Three-index inequalities that P, Q and G leave violated: KP at 5.15 Å (triplet), in 6-31G

KP, with its nuclei 5.15 Å apart along z. We keep 6 electrons in 16 localized ROHF/6-31G orbitals of the triplet, and freeze 28 core electrons. Filled in Hartree–Fock: 1 = σ(K–P), 2 = s(P). Half filled: 3 = px(P), 4 = py(P). Empty: 5 = sp(K), 6 = px(K), 7 = py(K), 8 = σ*(K–P). Outer (empty, and beyond the valence shells): 9–12 = s, px, py, pz on K; 13–16 = s, px, py, pz on P.

H is the Hamiltonian in these orbitals, defined by its integrals rounded to doubles, and E₀ is its lowest triplet energy, in this finite basis and not the continuum. Energies are in millihartree, measured from the Hartree–Fock energy, rounded to −939.75414 hartree. Hartree–Fock means the solution that our iterations reach, which need not be the lowest. Bounds are proved, rounding errors included, and other numbers are only computed. The bounds are rounded outwards, and the windows between them come from the printed numbers. A solve can stop short of its optimum, usually by under 0.1 millihartree, so two solves of the same program can differ slightly.

A lower bound L comes from a semidefinite program that writes H − L as a sum of squares, plus terms that vanish at this electron number and spin. The P, Q and G conditions supply the squares O†O in which O is a sum of terms a_p a_q (P), of terms a†_p a†_q (Q), or of terms a†_p a_q and a constant (G). The T2′ condition supplies (C + u)†(C + u) + (C + v)(C + v)†, whose three-body parts cancel. Here C is a sum of cubic terms a†_p a_q a_r, and u and v are sums of single annihilators. The T1 condition supplies C†C + CC† with C a sum of terms a_p a_q a_r. We take the state with S_z = S, and call cubic terms doublet or quartet as they change S_z by ½ or 3/2. The quartet part of T2′ has no u or v, so it is plain T2. The dual program minimizes the energy over one- and two-electron density matrices that give the vanishing terms a zero mean and no allowed square a negative one. No real state need have these relaxed density matrices. A square's mean is a quadratic form in its coefficients, so each condition says that this form's matrix has no negative eigenvalue. To write it, we normal-order the terms with respect to Hartree–Fock, and count distinct products of spin-orbital operators as orthonormal.

An upper bound comes from a trial state, for which we try two or more choices of orbitals and starting point, suggested by a rough solve with the whole T2′ doublet, and keep the most promising. Apart from the bound, we compute the state's second-order perturbation correction, from a random sample of its terms if there are too many to sum.

A selected-CI trial state of about 17,000 determinants in atom-centred orbitals gives E₀ ≤ −71.87, and second-order perturbation theory would lower its energy by less than 0.01. P, Q and G give E₀ ≥ −78.03, so the window between the bounds is 6.16 wide.

We show by hand that no state has the relaxed density matrices of P, Q and G. Any C that is cubic in creators and annihilators has {C†, C} = C†C + CC† ≥ 0, and this anticommutator is at most a two-electron operator. To find short C that violate it, we take the terms that weigh most in the lowest eigenvectors of the T1 and T2 matrices, up to 900 for each spin and symmetry, and run a beam search over sums of up to four of them. Here are a few, picked for both violation and variety, with their coefficients rounded to integers. Spin orbitals are written as an orbital's number and a spin, n is a†a, and means are in thousandths. Everything is real, so ⟨{B†, A}⟩ = ⟨{A†, B}⟩.

Inequality 1 is of type T2, on 3 = px(P), 4 = py(P), 13 = outer s(P), 14 = outer px(P) and 15 = outer py(P).
Let A = a†13↓ a14↑ a4↑ and B = a†13↓ a15↑ a3↑.
{A†, A} = n13↓ + n4↑ n14↑ − n4↑ n13↓ − n13↓ n14↑
{B†, B} = n13↓ + n3↑ n15↑ − n3↑ n13↓ − n13↓ n15↑
{A†, B} = a†4↑ a†14↑ a15↑ a3↑
operator | trial state | relaxed
n13↓ | 4.14 | 5.51
n4↑ n14↑ | 4.81 | 5.58
n4↑ n13↓ | 2.93 | 3.90
n13↓ n14↑ | 0.96 | 1.86
a†4↑ a†14↑ a15↑ a3↑ | −3.85 | −5.58
n3↑ n15↑ | 4.81 | 5.58
n3↑ n13↓ | 2.93 | 3.90
n13↓ n15↑ | 0.96 | 1.86
At the relaxed density matrices:
⟨{A†, A}⟩ = 5.51 + 5.58 − 3.90 − 1.86 = 5.33
⟨{B†, B}⟩ = 5.51 + 5.58 − 3.90 − 1.86 = 5.33
⟨{A†, B}⟩ = −5.58
Take C = A + B. Then ⟨{C†, C}⟩ = 5.33 + 5.33 − 2·5.58 = −0.50.
That is negative, where the trial state gives 2.42. Imposing T2′ on these triples of orbitals, with every choice of spins and any u and v, raises the lower bound by less than 0.01.

Inequality 2 is of type T1, on 3 = px(P), 4 = py(P), 14 = outer px(P) and 15 = outer py(P).
Let A = a15↑ a4↑ a3↑ and B = a15↑ a14↑ a4↑.
{A†, A} = 1 − n3↑ − n4↑ − n15↑ + n3↑ n4↑ + n3↑ n15↑ + n4↑ n15↑
{B†, B} = 1 − n4↑ − n14↑ − n15↑ + n4↑ n14↑ + n4↑ n15↑ + n14↑ n15↑
{A†, B} = a†3↑ a14↑ − n4↑ a†3↑ a14↑ − n15↑ a†3↑ a14↑
operator | trial state | relaxed
n3↑ | 922.87 | 923.11
n4↑ | 922.87 | 923.11
n15↑ | 5.99 | 7.42
n3↑ n4↑ | 847.33 | 847.77
n3↑ n15↑ | 4.81 | 5.58
n4↑ n15↑ | 1.03 | 0.23
a†3↑ a14↑ | −38.52 | −34.90
n4↑ a†3↑ a14↑ | −36.06 | −32.58
n15↑ a†3↑ a14↑ | 0.62 | 0.98
n14↑ | 5.99 | 7.42
n4↑ n14↑ | 4.81 | 5.58
n14↑ n15↑ | 0.71 | 1.56
At the relaxed density matrices:
⟨{A†, A}⟩ = 1000 − 923.11 − 923.11 − 7.42 + 847.77 + 5.58 + 0.23 = −0.06
⟨{B†, B}⟩ = 1000 − 923.11 − 7.42 − 7.42 + 5.58 + 0.23 + 1.56 = 69.42
⟨{A†, B}⟩ = −34.90 + 32.58 − 0.98 = −3.30
Take C = 15A + B. Then ⟨{C†, C}⟩ = −225·0.06 + 69.42 − 30·3.30 = −43.08.
That is negative, where the trial state gives 303.30. Imposing T1 on these triples of orbitals, with every choice of spins, raises the lower bound by less than 0.01.

Inequality 3 is of type T1, on 1 = σ(K–P), 2 = s(P), 3 = px(P) and 14 = outer px(P).
Let A = a14↑ a3↑ a2↓ and B = a14↑ a3↑ a1↓.
{A†, A} = 1 − n3↑ − n14↑ − n2↓ + n3↑ n14↑ + n2↓ n3↑ + n2↓ n14↑
{B†, B} = 1 − n3↑ − n14↑ − n1↓ + n3↑ n14↑ + n1↓ n3↑ + n1↓ n14↑
{A†, B} = −a†2↓ a1↓ + n3↑ a†2↓ a1↓ + n14↑ a†2↓ a1↓
operator | trial state | relaxed
n3↑ | 922.87 | 923.11
n14↑ | 5.99 | 7.42
n2↓ | 963.48 | 961.61
n3↑ n14↑ | 1.03 | 0.23
n2↓ n3↑ | 891.27 | 891.16
n2↓ n14↑ | 3.78 | 3.47
a†2↓ a1↓ | 127.38 | 127.31
n3↑ a†2↓ a1↓ | 112.82 | 112.90
n14↑ a†2↓ a1↓ | 0.49 | 0.47
n1↓ | 397.74 | 403.53
n1↓ n3↑ | 393.09 | 399.16
n1↓ n14↑ | 1.92 | 1.28
At the relaxed density matrices:
⟨{A†, A}⟩ = 1000 − 923.11 − 7.42 − 961.61 + 0.23 + 891.16 + 3.47 = 2.72
⟨{B†, B}⟩ = 1000 − 923.11 − 7.42 − 403.53 + 0.23 + 399.16 + 1.28 = 66.61
⟨{A†, B}⟩ = −127.31 + 112.90 + 0.47 = −13.94
Take C = 5A + B. Then ⟨{C†, C}⟩ = 25·2.72 + 66.61 − 10·13.94 = −4.79.
That is negative, where the trial state gives 22.24. Imposing T1 on these triples of orbitals, with every choice of spins, raises the lower bound by less than 0.01.

Inequality 4 is of type T2, on 2 = s(P), 4 = py(P), 13 = outer s(P) and 15 = outer py(P).
Let A = a†13↑ a15↑ a4↑, B = a†13↓ a15↓ a4↑ and D = a†15↓ a15↓ a2↑.
{A†, A} = n13↑ − n4↑ n13↑ + n4↑ n15↑ − n13↑ n15↑
{B†, B} = n13↓ − n4↑ n13↓ + n4↑ n15↓ − n13↓ n15↓
{D†, D} = n15↓
{A†, B} = a†15↑ a†13↓ a15↓ a13↑
{A†, D} = 0
{B†, D} = −a†4↑ a†15↓ a13↓ a2↑
operator | trial state | relaxed
n13↑ | 3.72 | 5.87
n4↑ n13↑ | 2.87 | 4.52
n4↑ n15↑ | 1.03 | 0.23
n13↑ n15↑ | 0.32 | 0.90
a†15↑ a†13↓ a15↓ a13↑ | 0.44 | 1.03
n13↓ | 4.14 | 5.51
n4↑ n13↓ | 2.93 | 3.90
n4↑ n15↓ | 0.34 | 0.35
n13↓ n15↓ | 0.02 | 0.59
a†4↑ a†15↓ a13↓ a2↑ | −0.52 | −0.78
n15↓ | 0.97 | 1.64
At the relaxed density matrices:
⟨{A†, A}⟩ = 5.87 − 4.52 + 0.23 − 0.90 = 0.68
⟨{B†, B}⟩ = 5.51 − 3.90 + 0.35 − 0.59 = 1.37
⟨{D†, D}⟩ = 1.64
⟨{A†, B}⟩ = 1.03
⟨{B†, D}⟩ = 0.78
Take C = 2A − 2B + D. Then ⟨{C†, C}⟩ = 4·0.68 + 4·1.37 + 1.64 − 8·1.03 − 4·0.78 = −1.52.
That is negative, where the trial state gives 7.73. Imposing T2′ on these triples of orbitals, with every choice of spins and any u and v, raises the lower bound by less than 0.01.

Inequality 5 is of type T1, on 1 = σ(K–P), 2 = s(P), 4 = py(P) and 15 = outer py(P).
Let A = a15↑ a4↑ a2↓, B = a15↑ a4↑ a1↓ and D = a15↑ a2↑ a4↓.
{A†, A} = 1 − n4↑ − n15↑ − n2↓ + n4↑ n15↑ + n2↓ n4↑ + n2↓ n15↑
{B†, B} = 1 − n4↑ − n15↑ − n1↓ + n4↑ n15↑ + n1↓ n4↑ + n1↓ n15↑
{D†, D} = 1 − n2↑ − n15↑ − n4↓ + n2↑ n15↑ + n2↑ n4↓ + n4↓ n15↑
{A†, B} = −a†2↓ a1↓ + n4↑ a†2↓ a1↓ + n15↑ a†2↓ a1↓
{A†, D} = a†4↑ a†2↓ a4↓ a2↑
{B†, D} = a†4↑ a†1↓ a4↓ a2↑
operator | trial state | relaxed
n4↑ | 922.87 | 923.11
n15↑ | 5.99 | 7.42
n2↓ | 963.48 | 961.61
n4↑ n15↑ | 1.03 | 0.23
n2↓ n4↑ | 891.27 | 891.16
n2↓ n15↑ | 3.78 | 3.47
a†2↓ a1↓ | 127.38 | 127.31
n4↑ a†2↓ a1↓ | 112.82 | 112.90
n15↑ a†2↓ a1↓ | 0.49 | 0.47
a†4↑ a†2↓ a4↓ a2↑ | −1.51 | −2.46
n1↓ | 397.74 | 403.53
n1↓ n4↑ | 393.09 | 399.16
n1↓ n15↑ | 1.92 | 1.28
a†4↑ a†1↓ a4↓ a2↑ | 5.48 | 5.59
n2↑ | 989.21 | 985.63
n4↓ | 71.91 | 73.04
n2↑ n15↑ | 4.57 | 4.28
n2↑ n4↓ | 70.73 | 69.67
n4↓ n15↑ | 0.77 | 2.72
At the relaxed density matrices:
⟨{A†, A}⟩ = 1000 − 923.11 − 7.42 − 961.61 + 0.23 + 891.16 + 3.47 = 2.72
⟨{B†, B}⟩ = 1000 − 923.11 − 7.42 − 403.53 + 0.23 + 399.16 + 1.28 = 66.61
⟨{D†, D}⟩ = 1000 − 985.63 − 7.42 − 73.04 + 4.28 + 69.67 + 2.72 = 10.58
⟨{A†, B}⟩ = −127.31 + 112.90 + 0.47 = −13.94
⟨{A†, D}⟩ = −2.46
⟨{B†, D}⟩ = 5.59
Take C = 10A + 2B + D. Then ⟨{C†, C}⟩ = 100·2.72 + 4·66.61 + 10.58 − 40·13.94 − 20·2.46 + 4·5.59 = −35.42.
That is negative, where the trial state gives 89.64. Imposing T1 on these triples of orbitals, with every choice of spins, raises the lower bound by less than 0.01.

Inequality 6 is of type T2, on 1 = σ(K–P), 2 = s(P), 3 = px(P), 4 = py(P), 13 = outer s(P), 14 = outer px(P) and 15 = outer py(P).
Let A = a†2↑ a13↓ a2↓, B = a†2↑ a13↓ a1↓, D = a†14↑ a3↓ a2↓ and F = a†15↑ a4↓ a2↓.
{A†, A} = n2↑ − n2↑ n2↓ − n2↑ n13↓ + n2↓ n13↓
{B†, B} = n2↑ − n1↓ n2↑ − n2↑ n13↓ + n1↓ n13↓
{D†, D} = n14↑ − n2↓ n14↑ − n3↓ n14↑ + n2↓ n3↓
{F†, F} = n15↑ − n2↓ n15↑ − n4↓ n15↑ + n2↓ n4↓
{A†, B} = −n2↑ a†2↓ a1↓ + n13↓ a†2↓ a1↓
{A†, D} = −a†14↑ a†13↓ a3↓ a2↑
{A†, F} = −a†15↑ a†13↓ a4↓ a2↑
{B†, D} = 0
{B†, F} = 0
{D†, F} = −a†15↑ a†3↓ a4↓ a14↑
operator | trial state | relaxed
n2↑ | 989.21 | 985.63
n2↑ n2↓ | 957.26 | 956.19
n2↑ n13↓ | 3.32 | 3.22
n2↓ n13↓ | 0.27 | 0.38
n2↑ a†2↓ a1↓ | 125.78 | 125.85
n13↓ a†2↓ a1↓ | −0.07 | −0.18
a†14↑ a†13↓ a3↓ a2↑ | −1.00 | −3.82
a†15↑ a†13↓ a4↓ a2↑ | −1.00 | −3.82
n1↓ n2↑ | 394.13 | 399.47
n1↓ n13↓ | 1.32 | 1.47
n14↑ | 5.99 | 7.42
n2↓ n14↑ | 3.78 | 3.47
n3↓ n14↑ | 0.77 | 2.72
n2↓ n3↓ | 67.53 | 67.51
a†15↑ a†3↓ a4↓ a14↑ | −0.31 | 0.38
n15↑ | 5.99 | 7.42
n2↓ n15↑ | 3.78 | 3.47
n4↓ n15↑ | 0.77 | 2.72
n2↓ n4↓ | 67.53 | 67.51
At the relaxed density matrices:
⟨{A†, A}⟩ = 985.63 − 956.19 − 3.22 + 0.38 = 26.60
⟨{B†, B}⟩ = 985.63 − 399.47 − 3.22 + 1.47 = 584.41
⟨{D†, D}⟩ = 7.42 − 3.47 − 2.72 + 67.51 = 68.74
⟨{F†, F}⟩ = 7.42 − 3.47 − 2.72 + 67.51 = 68.74
⟨{A†, B}⟩ = −125.85 − 0.18 = −126.03
⟨{A†, D}⟩ = 3.82
⟨{A†, F}⟩ = 3.82
⟨{D†, F}⟩ = −0.38
Take C = 20A + 4B − D − F. Then ⟨{C†, C}⟩ = 400·26.60 + 16·584.41 + 68.74 + 68.74 − 160·126.03 − 40·3.82 − 40·3.82 − 2·0.38 = −343.12.
That is negative, where the trial state gives 971.84. Imposing T2′ on these triples of orbitals, with every choice of spins and any u and v, raises the lower bound by 0.07.

Now we try longer operators. For each condition below we find the lowest eigenvector of its whole matrix at the relaxed density matrices of P, Q and G. We rank its cubic terms by their squared coefficient times their diagonal element's height above that eigenvalue. We take the highest, with every choice of spins on the same orbitals, and impose the condition on those alone, with any u and v for T2′. The eigenvalues are those of that smaller matrix, in thousandths. A negative eigenvalue is a violation, and any above −0.05 is shown as 0.

T2 quartet:
cubic terms | lowest eigenvalue | fifth | E₀ ≥ | gain
20 | −2.8 | 0 | −77.95 | 0.08
60 | −3.8 | 0 | −77.76 | 0.27
200 | −4.1 | −1.1 | −77.32 | 0.71
3840 (all) | −4.2 | −2.5 | −75.83 | 2.20

T2′ doublet:
cubic terms | lowest eigenvalue | fifth | E₀ ≥ | gain
48 | 0 | 0 | −78.03 | 0.00
124 | −3.7 | 0 | −78.03 | 0.00
376 | −9.0 | −2.1 | −76.66 | 1.37
962 | −10.8 | −4.9 | −74.06 | 3.97
12032 (all) | −11.0 | −7.3 | −72.07 | 5.96